Bounds on ground-state correlations in the Kondo–Heisenberg model on the two-leg ladder with flux π at n = 3/8

Spin-½ electrons move on an infinite one-dimensional lattice with sites A and B in each cell. Each site i also has a localized spin ½, labelled i′. Each cell's bonds, with the far end's cell offset in brackets, are of two types:
  α: A–A(1), with t = 1, J′ = 2; B–B(1), with t = −1, J′ = 2
  β (rungs): A–B, with t = 0.7, J′ = 0.98
Each site has three bonds.

  H = Σ_bonds [−t T_ij + J′ S_i′·S_j′] + Σ_sites J_K S_i·S_i′,

with T_ij = Σ_σ (c†_iσ c_jσ + h.c.), n_i = n_i↑ + n_i↓ and S_i the spin at i. Here J_K = 3. There are n = 3/8 electrons per site, or 3/4 per cell, and e is the ground-state energy per site. What can be proved about ⟨S(A0)·S(A0′)⟩ and ⟨T(A0,A1)⟩ and about other local means, in any ground state averaged over the translations and point symmetries of H? Sites are named by position, so B1 is site B of cell 1.

Bounds and proved ranges are rounded outwards (lower ends down, upper ends up), and a tiny safety margin can shift even round values. Percentages and ratios come from the printed numbers.

Averaging also over spin rotations changes none of the means bounded here. The state's expectation values (moments) have the given density, and obey four more kinds of constraint. Minimizing and maximizing a mean over all symmetric moments that do so is a semidefinite program, whose dual certifies the range. Symmetries may change signs of c, so within a type a hopping on a bond of opposite t counts with a minus sign.

Positivity: ⟨O†O⟩ ≥ 0 for every O on one bond, and for all linear combinations of the following. Operators are taken from windows: those of radius 0 to 2, counted in bonds, around the site A0 hold 1, 4 and 8 sites. The largest supplies c_i; {b_i, S_i′ c_i}. That of radius 1 supplies S_i; {n_i, n_i², S_i S_i′}; c_i c_i; c†_i c_j; c_i c_j; ñ_i c_j; S_i c_j; c†_i c_j c_j; S_i S_j; c†_i c_j c_k; S_i c_l. Here a pair i, j is a bond; a triple i, j, k is any three connected sites; l is two bonds from i; ñ_i = n_i − 1; b_iσ = (2n_i,−σ − 1)c_iσ. Adjoints and all spin components are included, and an index may be primed. These involve 752 moments and give e ≥ −2.104.

Energy: a ground state lies below every trial state. Uncorrelated sites, filled at random so as to minimize just the on-site terms, have energy −0.84375. A Fermi sea among frozen local spins (hardly any net spin) gives e ≤ −1.427. Matrix-product states of bond dimension 16, 40 and 100 give e ≤ −1.719, −1.805 and −1.843. So the moments' energy is held below −1.843.

Stationarity: ⟨[H, O]⟩ = 0 for every number-conserving O. A search among O of low degree gave 25 independent equations with no new moments, raising the bound to −2.103.

Stability: the state is a ground state of H − μN for some chemical potential μ, so ⟨O†[H − μN, O]⟩ ≥ 0. This is imposed for linear combinations of one-site operators from the window of radius 1. Since μ is unknown, they have to conserve N. For Hermitian O it is the sum rule ⟨[O, [H, O]]⟩ ≥ 0, and with d_i = n_i↑ n_i↓ and X_ij = Σ_σ (c†_iσ c_jσ + h.c.) n_i,−σ:
  O = n(A0) gives 0.7⟨T(A0,B0)⟩ + 2⟨T(A0,A1)⟩ ≥ 0;
  O = d(A0) gives 0.7⟨X(A0,B0)⟩ + 2⟨X(A0,A1)⟩ ≥ 0;
  O = Sᶻ(A0) gives −2⟨S(A0)·S(A0′)⟩ + 0.175⟨T(A0,B0)⟩ + 0.5⟨T(A0,A1)⟩ ≥ 0.

The table has the proved ranges as constraints are added, and then as some are weakened again.
constraints | ⟨S(A0)·S(A0′)⟩ | ⟨T(A0,A1)⟩ | seconds
single bonds and energy | −0.282 to 0.093 | −0.480 to 0.751 | 0.2
positivity and energy | −0.270 to 0.020 | 0.085 to 0.751 | 5
+ stationarity | −0.263 to −0.013 | 0.113 to 0.704 | 6
+ stability | −0.263 to −0.013 | 0.113 to 0.704 | 6
all four, with the mean-field ceiling −1.427 | −0.282 to 0.051 | −0.001 to 0.724 | 6
no energy ceiling | −0.282 to 0.051 | −0.001 to 0.728 | 5
no energy ceiling and no stability | −0.282 to 0.094 | −0.733 to 0.734 | 5
For ⟨S(A0)·S(A0′)⟩, stationarity narrows the range by 14%. With no ceiling it is 1.3 times as wide, and there stability cuts 11% of the range. For ⟨T(A0,A1)⟩, stationarity narrows the range by 11%. With no ceiling it is 1.2 times as wide, and there stability cuts 50% of the range.

With all constraints, and P_ij = c†_i↑ c†_i↓ c_j↓ c_j↑ + h.c., the proved ranges are these, beside uncertified values.
mean | bonds apart | proved range | best trial state | mean field
⟨d(A0)⟩ | 0 | 0.000 to 0.091 | 0.019 | 0.031
⟨T(A0,A1)⟩ | 1 | 0.113 to 0.704 | 0.519 | 0.621
⟨T(A0,B0)⟩ | 1 | −0.191 to 0.623 | 0.237 | 0.245
⟨T(A0,A2)⟩ | 2 | −0.607 to 0.751 | 0.426 | 0.588
⟨S(A0)·S(A0′)⟩ | 0 | −0.263 to −0.013 | −0.129 | −0.033
⟨S(A0′)·S(A1′)⟩ | 1 | −0.498 to −0.175 | −0.371 | −0.250
⟨S(A0′)·S(B0′)⟩ | 1 | −0.599 to 0.247 | −0.233 | −0.250
⟨S(A0)·S(B0)⟩ | 1 | −0.162 to 0.068 | −0.008 | −0.010
⟨S(A0)·S(A1)⟩ | 1 | −0.119 to 0.041 | −0.029 | −0.041
⟨S(B0)·S(A1)⟩ | 2 | −0.150 to 0.086 | 0.002 | 0.004
⟨n(A0) n(B0)⟩ | 1 | 0.000 to 0.444 | 0.114 | 0.133
⟨n(A0) n(A1)⟩ | 1 | 0.000 to 0.387 | 0.103 | 0.092
⟨n(A0) n(A2)⟩ | 2 | 0.000 to 0.488 | 0.106 | 0.092
⟨P(A0,A1)⟩ | 1 | −0.120 to 0.173 | 0.025 | 0.048
⟨P(A0,B0)⟩ | 1 | −0.167 to 0.179 | 0.004 | 0.007

The sign of the spin correlation is antiferromagnetic for ⟨S(A0)·S(A0′)⟩ and ⟨S(A0′)·S(A1′)⟩, and left open for ⟨S(A0′)·S(B0′)⟩, ⟨S(A0)·S(B0)⟩, ⟨S(A0)·S(A1)⟩ and ⟨S(B0)·S(A1)⟩. The ranges prove, for instance, ⟨S(A0)·S(B0)⟩ > ⟨S(A0′)·S(A1′)⟩ and ⟨S(A0)·S(A1)⟩ > ⟨S(A0′)·S(A1′)⟩. They exclude none of the mean-field values. The energy itself is known to 26% of the 0.999 gained over the uncorrelated sites: −2.103 ≤ e ≤ −1.843.